An electron in a plane with charges 4 and −3 at a separation of 0.15: finding a lower bound with a short, complete proof

An electron moves in the xz plane around two fixed point charges on the z axis: A, of charge 4, at z = −0.075, and B, of charge −3, at z = 0.075. Its distances are a from A and b from B. E is the ground-state energy. In atomic units, without the constant Coulomb energy between A and B,
  H = −∇²/2 + V, with V = 3/b − 4/a.
A large variational calculation gives E ≈ −13.0841 (computed), and the continuum starts at 0. The task is to prove a lower bound without a basis set.

Use the elliptic coordinates λ = 20(a + b)/3 and μ = 20(a − b)/3, and let p = λ² − μ², so that λ ≥ 1, −1 ≤ μ ≤ 1 and V = 280μ/(3p) − 40λ/(3p). The lowest state is unique and has no nodes, so it is a function of λ and μ. With Δ = ∇²,
  |∇λ|² = 1600(λ² − 1)/(9p), |∇μ|² = 1600(1 − μ²)/(9p), ∇λ·∇μ = 0, Δλ = 1600λ/(9p), Δμ = −1600μ/(9p).

The local energy of φ = exp(−S) is
  W = Hφ/φ = V + ΔS/2 − |∇S|²/2.
For any state ψ of this form, integration by parts gives ⟨ψ|H − W|ψ⟩ = ∫|∇ψ − ψ∇φ/φ|²/2 ≥ 0, so E ≥ inf W (Barta's inequality). Here S must be finite inside the region. It may have cusps, but no kink across a line, which would add a delta function to W. To be checked by hand, the proof must be short, so allow at most 20 terms in the numerator of W minus a constant, as one fraction in λ and μ. Limits are for ε → 0⁺. Proved bounds are rounded outwards.

A beam search adds simple terms to S one at a time, within that limit, with constants sized from the variational calculation. At each step it keeps up to three forms of S, judged by their gap to the computed E and the length of the numerator, and in all it tries about 130. The steps below retrace the start of the winning form, and show in hindsight that all but the last fall short of the final bound. Each new term is compared with others that are picked afterwards, from those that do clearly worse, or from the best few of those that are too long for the search.

Start with S = αλ + βμ, for which
  W = −800α²(λ² − 1)/(9p) − 800β²(1 − μ²)/(9p) + 40(20α − 3)λ/(9p) + 40(21 − 20β)μ/(9p).
A search over simple configurations finds a few that bound inf W from above.
  At λ = 1, μ = ε − 1 (at A), εW tends to C₁ = 400α/9 + 400β/9 − 160/3, which must not be negative.
  At λ = 1/ε + 1, μ = 0 (far away, in the midplane), W tends to W₁ = −800α²/9.
  At λ = 1, μ = −0.5 (between A and B, 0.038 from A), W is W₂ = −800β²/9 + 3200α/27 + 1600β/27 − 80.
So inf W ≤ 2W₁/3 + W₂/3 + C₁/2 = −1600α²/27 − 800β²/27 + 5000α/81 + 3400β/81 − 160/3 = −7255/324 − 25(48α − 25)²/972 − 25(24β − 17)²/486. Whatever the coefficients, that is at most −22.3.

Some candidates for a term γf, with all the coefficients optimized (computed):
  f | terms in the numerator | best γ | inf W
  μ² | 7 | 0.050 | −20.9
  ln(2 − μ) | 11 | −0.90 | −19.8
  λ² | 7 | no gain (meaning under about 1% of what is left to gain)
  μ/(3 + λ) | 17 | 1.7 | −19.0
  μ²/(5 + λ) | 24 | 0.27 | −21.2
  ln(λ) | 7 | 0.12 | −17.7
Another candidate within the limit, λ/(5 + λ), does better at this step. But the winning form has f = ln(λ), for which Δf = 1600/(9λ²p), so that S = αλ + βμ + γ ln(λ) and
  W = −800γ(λ² − 1)/(9λ²p) + 800γ/(9p) − 800β²(1 − μ²)/(9p) + 40(20α − 3)λ/(9p) + 40(21 − 20β)μ/(9p) − 800(γ/λ + α)²(λ² − 1)/(9p).
A search over simple configurations finds a few that bound inf W from above.
  At λ = 1.4, μ = −2/3 (0.055 from A), W is W₁ = −19200α²/341 − 192000αγ/2387 − 100000β²/3069 − 480000γ²/16709 + 28000α/341 + 40000β/1023 + 500000γ/16709 − 18200/341.
  At λ = 1, μ = −2/3 (between A and B, 0.025 from A), W is W₂ = −800β²/9 + 160α + 320β/3 + 160γ − 136.
  At λ = 9, μ = 1 (on the axis, 0.60 from B), W is W₃ = −800α²/9 − 1600αγ/81 − 800γ²/729 + 10α − 10β/9 + 10γ/729 − 1/3.
So inf W ≤ 5W₁/8 + W₂/16 + 5W₃/16 = −193250α²/3069 − 10913500αγ/193347 − 79550β²/3069 − 222877250γ²/12180861 + 175805α/2728 + 755155β/24552 + 2797386605γ/97446888 − 686833/16368, which is concave. Whatever the coefficients, that is at most −16.3.

Some candidates for a term δf, with all the coefficients optimized (computed):
  f | terms in the numerator | best δ | inf W
  1/(3 − μ) | 27 | 3.3 | −14.6
  μ² | 9 | 0.054 | −15.6
  ln(5 + λ − μ) | 21 | 0.63 | −16.7
  μ/λ | 12 | −0.061 | −17.1
Another candidate within the limit, ln(2 − μ), does better at this step. But the winning form has f = μ², for which Δf = 3200(1 − 2μ²)/(9p), so that S = αλ + βμ + γ ln(λ) + δμ² and
  W = −800γ(λ² − 1)/(9λ²p) + 1600δ(1 − μ²)/(9p) + 800γ/(9p) + 40(20α − 3)λ/(9p) + 40(21 − 20β)μ/(9p) − 1600δμ²/(9p) − 800(γ/λ + α)²(λ² − 1)/(9p) − 800(1 − μ²)(β + 2δμ)²/(9p).
A search over simple configurations finds a few that bound inf W from above.
  At λ = 1.4, μ = −1 (on the axis, 0.030 from A), W is W₁ = −800α²/9 − 8000αγ/63 − 20000γ²/441 + 3500α/27 + 2500β/27 + 62500γ/1323 − 5000δ/27 − 350/3.
  At λ = 1.4, μ = −1/3 (0.080 from A), W is W₂ = −600α²/13 − 6000αγ/91 − 5000β²/117 + 20000βδ/351 − 15000γ²/637 − 20000δ²/1053 + 875α/13 + 625β/39 + 15625γ/637 + 8750δ/117 − 350/13.
  At λ = 13, μ = −2/3 (0.93 from A), W is W₃ = −134400α²/1517 − 268800αγ/19721 − 4000β²/13653 + 32000βδ/40959 − 134400γ²/256373 − 64000δ²/122877 + 10400α/1517 + 1600β/4551 + 800γ/256373 + 1600δ/13653 − 2120/1517.
  At λ = 1, μ = 0 (between A and B, in the midplane), W is W₄ = −800β²/9 + 800α/9 + 800γ/9 + 1600δ/9 − 40/3.
So inf W ≤ 13W₁/50 + 29W₂/100 + 37W₃/100 + 2W₄/25 = −332318α²/4797 − 274292αγ/4797 − 94082β²/4797 + 241960βδ/14391 − 8212922γ²/436527 − 82040δ²/14391 + 3619085α/57564 + 1660813β/57564 + 138859477γ/5238324 − 350983δ/28782 − 211733/5330, which is concave. Whatever the coefficients, that is at most −14.8.

Some candidates for a term ηf, with all the coefficients optimized (computed):
  f | terms in the numerator | best η | inf W
  μ²/λ | 17 | 0.011 | −15.52
  λ² | 11 | no gain
  ln(1 + μ²) | 21 | 0.029 | −15.11
  μ⁵ | 14 | 0.0032 | −15.31
  λμ | 14 | no gain
  1/λ | 11 | 0.092 | −14.41
  ln(2 − μ) | 19 | −1.0 | −14.56
Another candidate within the limit, ln(3 + λ), does better at this step. But the winning form has f = 1/λ, for which Δf = 1600(1/λ − 2/λ³)/(9p), so that S = αλ + βμ + γ ln(λ) + δμ² + η/λ.
The winning form has one more term, μ⁴, which raises inf W to about −14.07 (computed). But no short proof is found beyond this step, so stop here.
This step's optimum has α ≈ 0.403, β ≈ 0.794, γ ≈ 0.205, δ ≈ 0.0549 and η ≈ 0.0915. To leave room to round the coefficients, aim for E ≥ −14.6.

Round the coefficients to fractions one at a time, optimizing the rest again. Repeat with larger denominators, and keep the shortest proof found. With S = 0.404λ + 0.796μ + 0.204 ln(λ) + 0.056μ² + 0.09/λ,
  p(V + 14.6) = 73λ²/5 − 40λ/3 + 280μ/3 − 73μ²/5
  pΔS/2 = −16/λ³ + 272/(15λ²) + 8/λ + 1616λ/45 + 448/45 − 3184μ/45 − 896μ²/45
  p|∇S|²/2 = 800(λ² − 1)(−9/(100λ²) + 51/(250λ) + 101/250)²/9 + 800(1 − μ²)(199/250 + 14μ/125)²/9
The variables separate, as p(W + 14.6) = F + G with
  F = −16/λ³ + 272/(15λ²) + 8/λ + 1016λ/45 + 73λ²/5 − 800(λ² − 1)(−9/(100λ²) + 51/(250λ) + 101/250)²/9
  G = 448/45 + 1016μ/45 − 1553μ²/45 − 800(1 − μ²)(199/250 + 14μ/125)²/9
Numerically, F is lowest near λ = 1.00, at 47.31, and G near μ = −1.00, at −47.13. As p > 0, it is enough to prove F ≥ 47.2 and G ≥ −47.2.
Clearing the denominators of F,
  N = 5625λ⁴(F − 47.2) = 4050 − 108360λ + 82398λ² + 145776λ³ − 168340λ⁴ + 44584λ⁵ + 517λ⁶
Put λ = 1 + w, with w ≥ 0. Then
  N = 625 + 46426w − 36719w² − 71404w³ + 62335w⁴ + 47686w⁵ + 517w⁶
Rounding each coefficient down gives N ≥ 10Q, where
  Q = 62 + 4600w − 3700w² − 7200w³ + 6200w⁴ + 4700w⁵ + 51w⁶
    Its terms come closest to cancelling near w = 0.76, so try simple squares, including some that are small there, and choose among them by linear programming:
    = 150w(3 − 5w²)² + 300w(3 − 4w)² + 625w²(2 − 3w)² + 62 + 550w + 1000w² + 575w⁴ + 950w⁵ + 51w⁶
Clearing the denominators of G,
  M = 5625(47.2 + G) = 4692 + 37848μ + 116411μ² + 89152μ³ + 6272μ⁴
Put μ = 1 − 2v, with 0 ≤ v ≤ 1. Then
  M = 254375 − 1126428v + 1685996v² − 913920v³ + 100352v⁴ = 10(1 − v)(2410 + v²)(3 − 5v)² + 3887(3 − 8v + 5v²)² + (1 − v²)²(2486 + 35v) + 6 + 13v + 141v⁴ + 215v⁵
In the final forms, every term is a product of squares and of factors that are nonnegative in the allowed ranges, so W ≥ −14.6 everywhere, and E ≥ −14.6.